Slowest relaxation of a stirred mixture of 3 species

N particles react by
2A ⇌ A + B, k = 2 forward, 1 back
2A ⇌ B + C, k = 6 forward, 1 back
A + C ⇌ 2B, k = 4 forward, 3 back
2B ⇌ B + C, k = 3 forward, 2 back
2B ⇌ 2C, k = 9 forward, 4 back
at rates k·nn′/N, or k·n(n − 1)/N for like reactants. Bound the master equation's least nonzero decay rate Δ, over all compositions, as N → ∞.

All bounds are rounded outwards (lower ones down, upper ones up). The percentage width comes from the printed bounds.

Write dp/dt = −Hp/N. Detailed balance holds at A:B:C = 1:2:3, so H is similar to a sum of positive terms hᵢⱼ, one for each pair of particles. Two particles: H = [[16,−1,0,0,−1,0], [−4,1,0,0,0,0], [0,0,4,−6,0,0], [0,0,−4,30,−2,−8], [−12,0,0,−6,3,0], [0,0,0,−18,0,8]] on AA,AB,AC,BB,BC,CC. So a pair term has norm at most 36.217.

Upper bounds. The fractions obey a′ = −14a² + ab − 4ac + 3b² + 2bc, b′ = 8a² − ab + 8ac − 27b² + bc + 8c², c′ = 6a² − 4ac + 24b² − 3bc − 8c². Near an equilibrium, linear observables are eigenfunctions up to an error of order 1/√N, so each nonzero eigenvalue x of the linearized dynamics is at least Δ. Its matrix is minus the Jacobian. For example, by composition A:B:C,
1:2:3 has [[38,−19,0], [−38,106,−58], [0,−87,58]]/6, x(3x² − 101x + 551) = 0, so Δ ≤ (101 − √3589)/6 ≤ 6.8487.

Lower bounds. H² sums products of pair terms that coincide (≥ 0), share one particle (T) or are disjoint (R ≥ 0). If T + tR ≥ κH for n particles and some fixed t, averaging over the n-subsets of N particles gives T + tR(n − 3)/(N − 3) ≥ κH(N − 2)/(n − 2). For large N the left side is at most H², so Δ ≥ κ/(n − 2). For n = 3, κ is the least generalized eigenvalue away from the zero mode. On the class of connected states on which H acts:
AAA,AAB,AAC,ABB,ABC,ACC,BBB,BBC,BCC,CCC: H = [[48,−2,0,0,−1,0,0,0,0,0], [−12,18,0,−2,0,0,0,−2,0,0], [0,0,24,−6,−1,0,0,0,−2,0], [0,−4,−8,32,−2,−8,0,0,0,0], [−36,0,−4,−6,8,0,−18,0,0,0], [0,0,0,−18,0,16,0,−6,0,0], [0,0,0,0,−4,0,90,−4,−8,0], [0,−12,0,0,0,−8,−18,36,−4,−24], [0,0,−12,0,0,0,−54,−6,14,0], [0,0,0,0,0,0,0,−18,0,24]], T = [[1548,−98,4,4,−37,0,18,4,0,0], [−588,98,16,−66,12,32,18,−70,8,48], [36,24,300,−126,−15,0,126,6,−38,0], [48,−132,−168,146,−6,−80,36,48,16,0], [−1332,72,−60,−18,110,0,−1152,48,96,0], [0,144,0,−180,0,160,108,−108,0,0], [144,24,112,24,−256,32,5436,−324,−512,96], [144,−420,24,144,48,−144,−1458,750,28,−528], [0,72,−228,72,144,0,−3456,42,402,0], [0,216,0,0,0,0,324,−396,0,384]], κ = −2.782
That proves nothing.

Lower bounds on Δ as n grows. Knabe's version uses only the n-particle gap ε and the pair term's norm, and the other columns are κ/(n − 2):
n | largest matrix | gap ε of H ≥ | Knabe (ε − 36.217)/(n − 2) | t = 0 | t = 1 | t = 100 | seconds
3 | 10 | 6.422 | none | fails (≈ −2.8) | fails (≈ −2.8) | fails (≈ −2.8) | 0.02
4 | 15 | 14.08 | none | 1.64 | 2.65 | 6.61 | 0.03
5 | 21 | 21.14 | none | 2.82 | 3.89 | 6.760 | 0.02
7 | 36 | 35.39 | none | 3.49 | 4.91 | 6.808 | 0.03
10 | 66 | 56.49 | 2.53 | 3.77 | 5.57 | 6.826 | 0.04
15 | 136 | 91.09 | 4.221 | 3.91 | 6.04 | 6.835 | 0.08
25 | 351 | 159.8 | 5.37 | 3.99 | 6.38 | 6.8417 | 0.7

So 6.8417 ≤ Δ ≤ 6.8487, a width of 0.10% of the upper bound. A worst state (uncertified) at n = 25, t = 100 has mean composition 19:32:49%, against 17:33:50% for the best equilibrium above.